Five electrons on a sphere

Five electrons move on a continuous sphere of radius R = 0.3 bohr. In units of R and ħ²/mR², and with angular momenta l, H = Σ½lᵢ² + ΣV over ten pairs, with V = 0.3/r along the chord r. E is the lowest level of symmetry ⁴Pᵉ.

Bounds are rounded outwards (lower ones down, upper ones up); a tiny safety margin can shift even round values. Gaps come from the printed numbers.

Shells l = 0, 1, 2, 3, … have energies 0, 1, 3, 6, … This symmetry first occurs in the configuration sp⁴, and has 1, 1, 1, 7, 2, 2, 7, … multiplets at kinetic energies 4, 5, 7, 8, 9, 10, 11, … So r ≤ 2 gives E ≥ 4 + 10 × 0.15 = 5.5.

In Legendre polynomials 1/r = ΣPₖ and r = 4/3 − (4/5)P₁ − (4/21)P₂ − … By exchange symmetry and angular momentum J, that state and the first of some other symmetries have these numbers of pairs.
pair | J | ⟨1/r⟩ = ⟨P₀⟩ + ⟨P₁⟩ + … | ⟨r⟩ | ⁴Pᵉ | ²Pᵉ | ²Sᵉ | ²Dᵉ
sp, antisymmetric | 1 | 1 − 1/3 = 2/3 | 8/5 | 7/2 | 2 | 3 | 3
sp, symmetric | 1 | 1 + 1/3 = 4/3 | 16/15 | 1/2 | 2 | 1 | 1
p², antisymmetric | 1 | 1 + 0 − 1/5 = 4/5 | 48/35 | 4 | 4 | 3 | 3
p², symmetric | 0 | 1 + 0 + 2/5 = 7/5 | 44/35 | 1/3 | 1/3 | 4/3 | 1/3
p², symmetric | 2 | 1 + 0 + 1/25 = 26/25 | 232/175 | 5/3 | 5/3 | 5/3 | 8/3
For ⁴Pᵉ, first order is 4 + 0.3 × (2.3333 + 0.6667 + 3.2000 + 0.4667 + 1.7333), so E ≤ 6.521. Bazley's V ≥ Π(ΠV⁻¹Π)⁻¹Π, with Π projecting on this configuration, puts 1/⟨r⟩ for ⟨1/r⟩, giving 4 + 0.3 × (2.1875 + 0.4688 + 2.9167 + 0.2652 + 1.2572) ≈ 6.129, but the untouched levels start at 5, so only that much is proved.

Projecting V + c on all products under a kinetic cut leaves the others above cut − 10c. For example 1/(V + 1.4) ≈ 0.600 − 0.0795P₁ − 0.0602P₂ − 0.0477P₃ − … Against Rayleigh–Ritz there, relative to the Coulomb shift 2.48:
cut | multiplets | c | lower | upper | gap | time
8 | 3 | 0.1 | 6.271 | 6.500 | 9.2% | 60 ms
11 | 14 | 0.4 | 6.380 | 6.484 | 4.2% | 0.22 s
13 | 30 | 0.6 | 6.397 | 6.481 | 3.4% | 0.37 s
17 | 81 | 1 | 6.421 | 6.477 | 2.3% | 0.92 s
21 | 182 | 1.4 | 6.429 | 6.477 | 1.9% | 2.5 s
At the last cut c = 0 would give 6.394. Altogether 6.429 ≤ E ≤ 6.477. In the trial state's main configurations, the projected (and trial) state has weight 0.985 (0.980) in sp⁴, 0.011 (0.015) in s²p²d and 0.003 (0.003) in sp²d², and its pairs average P₁ ≈ −0.118 (−0.120), P₂ ≈ −0.065 (−0.066) and P₃ ≈ −0.0002 (−0.001).

The same method encloses those other symmetries' lowest levels.
symmetry | first in | first order | lowest level | against E
²Pᵉ | sp⁴ | 4 + 0.3 × (1.3333 + 2.6667 + 3.2000 + 0.4667 + 1.7333) ≈ 6.820 | [6.654, 6.751] | 0.177 to 0.322 above
²Sᵉ | sp⁴ | 4 + 0.3 × (2.0000 + 1.3333 + 2.4000 + 1.8667 + 1.7333) ≈ 6.800 | [6.62, 6.75] | 0.143 to 0.321 above
²Dᵉ | sp⁴ | 4 + 0.3 × (2.0000 + 1.3333 + 2.4000 + 0.4667 + 2.7733) ≈ 6.692 | [6.543, 6.625] | 0.066 to 0.196 above